Spectral gap of a quantum graph with ten vertices and 17 wires

The wires are AC, BI, DE, HI of length 1; AB, DF, DG, EF, EH, FG, GH of length 2; AJ, BF, CE of length 3; BD, CI, FH of length 4. The Hamiltonian is −d²/dx², with ψ continuous and outgoing slopes that add up to zero at each vertex, so λ₁ = 0. Bound the gap λ₂. Then enclose the next levels.

Bounds are rounded outwards (lower ones down, upper ones up). Percentages and ratios come from the printed bounds.

Cutting AJ disconnects the graph, so rearrangement compares it only with an interval of the same length 39 (Nicaise): λ₂ ≥ π²/1521 ≥ 0.00648.

From above, take ψ linear on each wire, with A = 6, B = 1, C = 4, D = −3, E = −2, F = −3, G = −3, H = −2, I = 0, J = 11.

wire | ℓ | ∫ψ′² | ∫ψ | ∫ψ²
AB | 2 | 25/2 | 7 | 86/3
AC | 1 | 4 | 5 | 76/3
AJ | 3 | 25/3 | 51/2 | 223
BD | 4 | 4 | −4 | 28/3
BF | 3 | 16/3 | −3 | 7
BI | 1 | 1 | 1/2 | 1/3
CE | 3 | 12 | 3 | 12
CI | 4 | 4 | 8 | 64/3
DE | 1 | 1 | −5/2 | 19/3
DF | 2 | 0 | −6 | 18
DG | 2 | 0 | −6 | 18
EF | 2 | 1/2 | −5 | 38/3
EH | 2 | 0 | −4 | 8
FG | 2 | 0 | −6 | 18
FH | 4 | 1/4 | −10 | 76/3
GH | 2 | 1/2 | −5 | 38/3
HI | 1 | 4 | −1 | 4/3
all | 39 | 689/12 | −7/2 | 1342/3

With its mean removed, λ₂ ≤ (689/12)/(1342/3 − (−7/2)²/39) = 8957/69735 ≤ 0.1285.

On all such functions, ∫ψ′² − 0.126∫ψ² has the diagonal (1.581, 1.663, 1.247, 1.872, 1.997, 1.537, 1.248, 1.872, 1.998, 0.2073) and the off-diagonals −1.021 for ℓ = 1, −0.542 for ℓ = 2, −0.3963 for ℓ = 3 and −0.334 for ℓ = 4. Of its pivots 1.58, 1.48, 0.505, 1.78, 1.03, 0.192, −4.88, 3.87, 2.09, 0.0026, one is negative, so these functions' gap exceeds 0.126. The rest of a general ψ vanishes at the vertices, adds its energy without a cross term, and costs at least π²/16. By Cauchy–Schwarz, 1/λ₂ ≤ 1/0.126 + 16/π², so λ₂ ≥ 0.1046. Dividing the wires into equal elements, the same two arguments give:

length | nodes | lower | upper | width/upper | time
1 | 32 | 0.1168 | 0.1183 | 1.3% | 2 ms
1/2 | 71 | 0.11706 | 0.11742 | 0.31% | 5 ms
1/4 | 149 | 0.117116 | 0.117204 | 0.075% | 10 ms
1/8 | 305 | 0.117128 | 0.117150 | 0.019% | 70 ms

On a wire of length ℓ, a solution of energy k² is fixed by its end values, which allows an exact count. The number of levels below k² is Σ⌊kℓ/π⌋ plus the number of negative Gaussian pivots of the vertex matrix with diagonal Σ cot kℓ and off-diagonals −1/sin kℓ.

Here every kℓ is below π, so only the pivots count.

k | pivots, A to J | count
0.34224 | 4.64, 4.30, 1.46, 5.18, 2.99, 0.464, −18.2, 11.2, 6.14, 4.5×10⁻⁵ | 1
0.34225 | 4.64, 4.30, 1.46, 5.18, 2.98, 0.463, −18.2, 11.2, 6.13, −3.7×10⁻⁵ | 2

The count alone gives 0.1171282 ≤ λ₂ ≤ 0.1171351, and its lower bound is 18 times the first one.

The same count encloses the next levels, here beside Friedlander's lower bound (nπ/78)² and the levels ((n − 1)π/39)² of an interval, which are no bound in general.

n | Friedlander | interval | lower | upper
3 | 0.0146 | 0.0260 | 0.2832 | 0.2833
4 | 0.0259 | 0.0584 | 0.3549 | 0.3550
5 | 0.0405 | 0.104 | 0.4073 | 0.4074
6 | 0.0584 | 0.162 | 0.5453 | 0.5454
7 | 0.0794 | 0.234 | 0.6168 | 0.6169
8 | 0.103 | 0.318 | 0.7218 | 0.7220
9 | 0.131 | 0.415 | 0.7991 | 0.7992
10 | 0.162 | 0.526 | 1.154 | 1.155
11 | 0.196 | 0.649 | 1.392 | 1.394
12 | 0.233 | 0.785 | 1.474 | 1.475